Relaxation rate of a facilitated spin chain with additive rates

In equilibrium the sites of an infinite chain independently hold 0 or 1, with probabilities 1/3 and 2/3. Site i is redrawn at a rate equal to the number of the sets {i − 2, i − 1}, {i − 1, i + 2} and {i + 1, i + 2} that hold only 1's. Bound the generator's gap Δ.

All bounds are rounded outwards (lower ones down, upper ones up). The percentage width comes from the printed bounds.

Minus the generator is H = Σhᵢ, where hᵢ = g(1 − average over site i), and the rate g depends on the context, which is written with a dot for that site. A site with 11 on its right is always mobile, so that string can spread to free any site, and only constants are invariant.

On 2 free sites (in parentheses) between fixed ones, the slowest blocks of H are
00(00,01,10,11)11 (and 2 more with this spectrum): [[2,−2,0,0], [−1,3,0,−2], [0,0,4,−4], [0,−1,−2,3]]/3, characteristic polynomial x(3x − 4)(3x² − 8x + 3), eigenvalues 0, (4 − √7)/3, 4/3, (4 + √7)/3
00(01,11)10 (and 4 more with this spectrum): [[2,−2], [−1,1]]/3, eigenvalues 0, 1
11(00,01,10,11)00: [[2,0,−2,0], [0,2,0,−2], [−1,0,3,−2], [0,−1,−1,2]]/3, characteristic polynomial x(x − 1)(3x² − 6x + 2), eigenvalues 0, (3 − √3)/3, 1, (3 + √3)/3
11(00,01,10,11)01: [[2,0,−2,0], [0,2,0,−2], [−1,0,5,−4], [0,−1,−2,3]]/3, characteristic polynomial x(x − 1)(3x² − 9x + 4), eigenvalues 0, (9 − √33)/6, 1, (9 + √33)/6
11(00,01,10,11)10: [[4,0,−4,0], [0,6,0,−6], [−2,0,4,−2], [0,−3,−1,4]]/3, characteristic polynomial x(9x³ − 54x² + 92x − 36), eigenvalues 0, 0.556, 2.26, 3.18

On 3 free sites, the slowest blocks of H are
00(000,001,010,011,100,101,110,111)11 (and 1 more with this spectrum): [[2,−2,0,0,0,0,0,0], [−1,3,0,−2,0,0,0,0], [0,0,4,−4,0,0,0,0], [0,−1,−2,5,0,0,0,−2], [0,0,0,0,4,−2,−2,0], [0,0,0,0,−1,5,0,−4], [0,0,0,0,−1,0,7,−6], [0,0,0,−1,0,−2,−3,6]]/3, characteristic polynomial x(3x − 4)(81x⁶ − 864x⁵ + 3474x⁴ − 6642x³ + 6197x² − 2554x + 348), eigenvalues 0, 0.262, 0.607, 4/3, 1.42, …
11(000,001,010,011,100,101,110,111)00: [[2,0,0,0,−2,0,0,0], [0,4,0,0,0,−4,0,0], [0,0,2,0,0,0,−2,0], [0,0,0,6,0,0,0,−6], [−1,0,0,0,3,0,−2,0], [0,−2,0,0,0,4,0,−2], [0,0,−1,0,−1,0,4,−2], [0,0,0,−3,0,−1,−1,5]]/3, characteristic polynomial x(729x⁷ − 7290x⁶ + 28431x⁵ − 55512x⁴ + 57906x³ − 31956x² + 8600x − 864), eigenvalues 0, 0.245, 0.464, 0.633, 1.16, …

Upper bounds. A test function Σₓe^(ikx)uₓ gives Δ ≤ f/S, its Dirichlet form over its variance, per site. Below, [w] is 1 where the string w occurs and 0 elsewhere. For u = [000000] at k = 0, f sums probability × rate × |change|² over one direction of each move that contributes: 00000(1→0)11 8/6561 × 1/3 × 1; 11(1→0)00000 8/6561 × 1/3 × 1. S is the Fourier sum of the covariances at all distances, and both come from unrounded values. The best few distinct bounds from each length of string, with k the best multiple of π/2 or π/3 for each u:
u | mean | covariance at distance 0, 1, … | k | S | f | Δ ≤
[0] | 1/3 | 2/9 | 0 | 2/9 | 8/27 | 4/3
[00] | 1/9 | 8/81, 2/81 | 0 | 4/27 | 8/81 | 2/3
[01] | 2/9 | 14/81, −4/81 | π | 22/81 | 80/243 | 40/33
[000] | 1/27 | 26/729, 8/729, 2/729 | 0 | 46/729 | 16/729 | 8/23
[010] | 2/27 | 50/729, −4/729, 8/729 | π | 74/729 | 56/729 | 28/37
[0000] | 1/81 | 80/6561, 26/6561, 8/6561, 2/6561 | 0 | 152/6561 | 16/2187 | 6/19
[00000] | 1/243 | 242/59049, 80/59049, 26/59049, 8/59049, … | 0 | 158/19683 | 16/6561 | 24/79
[000000] | 1/729 | 0.00137, 0.000455, 80/531441, 26/531441, … | 0 | 1444/531441 | 16/19683 | 108/361
Optimizing u on 2, 3, 7, 9 sites (2, 4, 64, 256 parameters, 0.5 s) gives Δ ≤ 2/3, 0.337, 0.189, 0.168 at k = 0.

Lower bounds. Let εₘ be the least nonzero level of m consecutive terms with the worst fixed boundary. Terms more than 2 apart commute, so their products are ≥ 0, and ‖h‖ ≤ 3. Squaring the block and adding its translates, as Knabe did, then gives Δ ≥ (mεₘ − 2² × 3)/(m − 2), which no length below makes positive. More flexibly, a semidefinite program makes Σᵢⱼhᵢhⱼ/(m − |i − j|) − γΣhᵢ/m + Y⊗1 − 1⊗Y ≥ 0 on the block, where Y acts on the excited states of m − 1 terms, within each class of strings that they connect. Over all translates Y cancels and only distant products are missing, so H² ≥ γH and Δ ≥ γ.
m | largest matrix | εₘ ≥ | that boundary | unknowns in Y | γ | seconds
3 | 8 | 0.2450 | 11…00 | 54 | fails (≈ −0.37) | 0.06
4 | 16 | 0.1664 | 11…00 | 295 | fails (≈ −0.15) | 0.1
5 | 32 | 0.1339 | 11…00 | 1391 | 0.0397 | 2
6 | 64 | 0.1125 | 11…00 | 6235 | 0.0486 | 44
7 | 128 | 0.0996 | 11…00 | – | not run | 0.1
8 | 256 | 0.0904 | 11…00 | – | not run | 0.5

What mattered at m = 5. Each version of that inequality is limited by a worst block state (uncertified), whose products at distance 0, 1, … add up to about the best γ, in units of its energy. With Y = 0 it has 36, 14, 31, 6, 13% of its energy on successive terms (averaged over degenerate states), whereas Y forces equal shares.
version | % of its energy in the leading contexts | products by distance | γ
Y = 0 | 00·11: 35, 01·11: 32, 10·11: 19, 01·01: 9, the rest: 5 | 1.396, −0.258, −1.501, 0.034, 0.033 | none
no products beyond distance 2 | 01·11: 34, 11·10: 25, 01·01: 15, 00·11: 13, the rest: 13 | 1.479, −0.397, −1.270 | none
full | 00·11: 31, 11·00: 28, 11·10: 23, 01·11: 6, the rest: 12 | 1.1448, −0.4677, −0.6613, 0.0166, 0.0074 | 0.0397

So 0.0486 ≤ Δ ≤ 0.168, a width of 71% of the upper bound.